The transverse-field Ising model on a polyhedron of 4 triangles and 10 quadrilaterals, at Γ = 2

With Pauli matrices on 14 sites, H = C − Γ Σ Xᵢ and C = Σ J ZᵢZⱼ over 26 bonds:
J = 1 on the path 7–8–…–14, 1–2, 1–4, 1–11, 2–3, 3–4, 3–13, 5–11, 5–13, 6–11, 6–13, 7–10, 8–13, 11–14
J = −1 on 2–12, 4–5, 5–6, 6–7, 9–14, 12–14
Bound the lowest energy E₀.

Bounds are rounded outwards (lower ones down, upper ones up), and the values g(b) are rounded down before they are summed. Errors come from the printed bounds.

C is least, −18, in 8 configurations, such as {2,4,7,9,11,13} down, which frustrates 2–12, 4–5, 6–7, 9–14. So −18 − 14×2 = −46 ≤ E₀ ≤ −28, the energy with every X = 1. Give each site half of its bonds' energy, of size at most ½Σ|J|. Xᵢ anticommutes with that, so E₀ ≥ −8×√(2² + 1.5²) − 4×√(2² + 2²) − 2×√(2² + 3²) ≥ −38.525.

No off-diagonal element is positive, so E₀ ≥ min Hψ/ψ over configurations, for any ψ > 0 (Barta). Take ψ = r^(C/2) with r = 0.801. If flipping site i raises C by 2bᵢ, then Hψ/ψ = Σ g(bᵢ) with g(b) = −b/2 − 2×0.801ᵇ, which is at least −3.529 at b = 6, −2.824 at 4, −2.528 at 3, −2.284 at 2, −2.102 at 1, −2 at 0, −1.997 at −1, −2.118 at −2, −2.392 at −3, −2.859 at −4, −4.573 at −6. The worst configuration at each value of C:
C | configurations | down spins of the worst | Hψ/ψ
−18 | 8 | {2,4,7,9,11,13} | 2g(6) + 4g(3) + 4g(2) + 4g(1) ≥ −34.714
−16 | 32 | {2,4,7,11,13} | 2g(6) + g(4) + 2g(3) + 3g(2) + 5g(1) + g(−1) ≥ −34.297
−14 | 96 | {2,4,11,13} | 2g(6) + 2g(4) + 2g(3) + 2g(2) + 2g(1) + 4g(−1) ≥ −34.522
−12 | 176 | {2,11,13} | 2g(6) + 3g(4) + g(2) + 3g(1) + 5g(−1) ≥ −34.105
−10 | 400 | {11,13} | 2g(6) + 4g(4) + 8g(−1) ≥ −34.33
−8 | 736 | {1,2,4,11,13} | g(6) + 3g(4) + g(3) + 2g(2) + 6g(−1) + g(−3) ≥ −33.471
−6 | 1136 | {2,4,7,9,11} | g(6) + 2g(3) + 6g(1) + 4g(0) + g(−6) ≥ −33.77
−4 | 1936 | {1,7,9,11} | g(4) + g(3) + 2g(2) + 6g(1) + 2g(0) + g(−3) + g(−6) ≥ −33.497
−2 | 2352 | {2,4,11} | g(6) + g(3) + 2g(2) + 3g(1) + 2g(0) + 3g(−1) + g(−3) + g(−6) ≥ −33.887
0 | 2272 | {1,11} | g(4) + 4g(2) + 3g(1) + 3g(−1) + 2g(−3) + g(−6) ≥ −33.614
2 | 2496 | {11} | g(6) + 4g(2) + 6g(−1) + 2g(−3) + g(−6) ≥ −34.004
4 | 2128 | {2,4,8} | g(3) + 6g(1) + 2g(0) + 2g(−2) + g(−3) + g(−4) + g(−6) ≥ −33.2
6 | 1296 | {2,4,7,9} | 8g(1) + 4g(−2) + 2g(−6) ≥ −34.434
8 | 800 | {2,4,7} | 5g(1) + g(0) + 3g(−1) + 3g(−2) + 2g(−6) ≥ −34.001
10 | 368 | {2,4} | 4g(1) + 2g(0) + 2g(−1) + 2g(−2) + 2g(−3) + 2g(−6) ≥ −34.568
12 | 112 | {2} | g(1) + 3g(0) + 5g(−1) + g(−2) + 2g(−3) + 2g(−6) ≥ −34.135
14 | 40 | {} | 4g(0) + 4g(−1) + 4g(−3) + 2g(−6) ≥ −34.702
So Barta's bound is E₀ ≥ −34.714.

The eigenvector certifies −31.96183 ≤ E₀ ≤ −31.96182. It has mean X ≈ 0.83, and weight ≈ 0.037 on the 8 minima of C. Optimized Barta and Rayleigh bounds, with sizes counted after symmetry, and errors from that upper end relative to the 3.96182 that it gains below −28:
  log ψ ∝ C (1 parameter): −34.707 (69%) and −31.735 (5.7%)
  a weight per bond (5 parameters): −33.944 (50%) and −31.823 (3.5%)
  + ZᵢZⱼ at distance 2 (15 parameters, 0.2 s): −32.912 (24%) and −31.940 (0.55%)
  + all ZᵢZⱼ (22 parameters, 0.2 s): −32.543 (15%) and −31.944 (0.45%)
  + any function of each bᵢ (30 parameters, 0.4 s): −32.175 (5.4%) and −31.9575 (0.11%)
Minimizing ⟨H⟩ subject only to ⟨O†O⟩ ≥ 0 needs no enumeration. It gives −32.486 (13%; 70 moments) with O spanned by 1 and single Paulis, −32.486 (13%; 155 moments) with bond ZZ too and −32.002 (1.0%; 1049 moments, 2 s) with all bond strings.

The two simple lower bounds at other fields, each retuned, with wC shared out among the sites and the rest bounded by C's minimum:
Γ | w | anticommutation ≥ | r | Barta ≥ | E₀ ≤
0.25 | 0.15 | −20.59 | 0.54 | −19.01 | −18.24
1 | 0.5 | −28.27 | 0.7023 | −24.41 | −22.04
3 | 1 | −49.75 | 0.854 | −46.82 | −44.43
10 | 1 | −142.57 | 0.951 | −141.64 | −140.66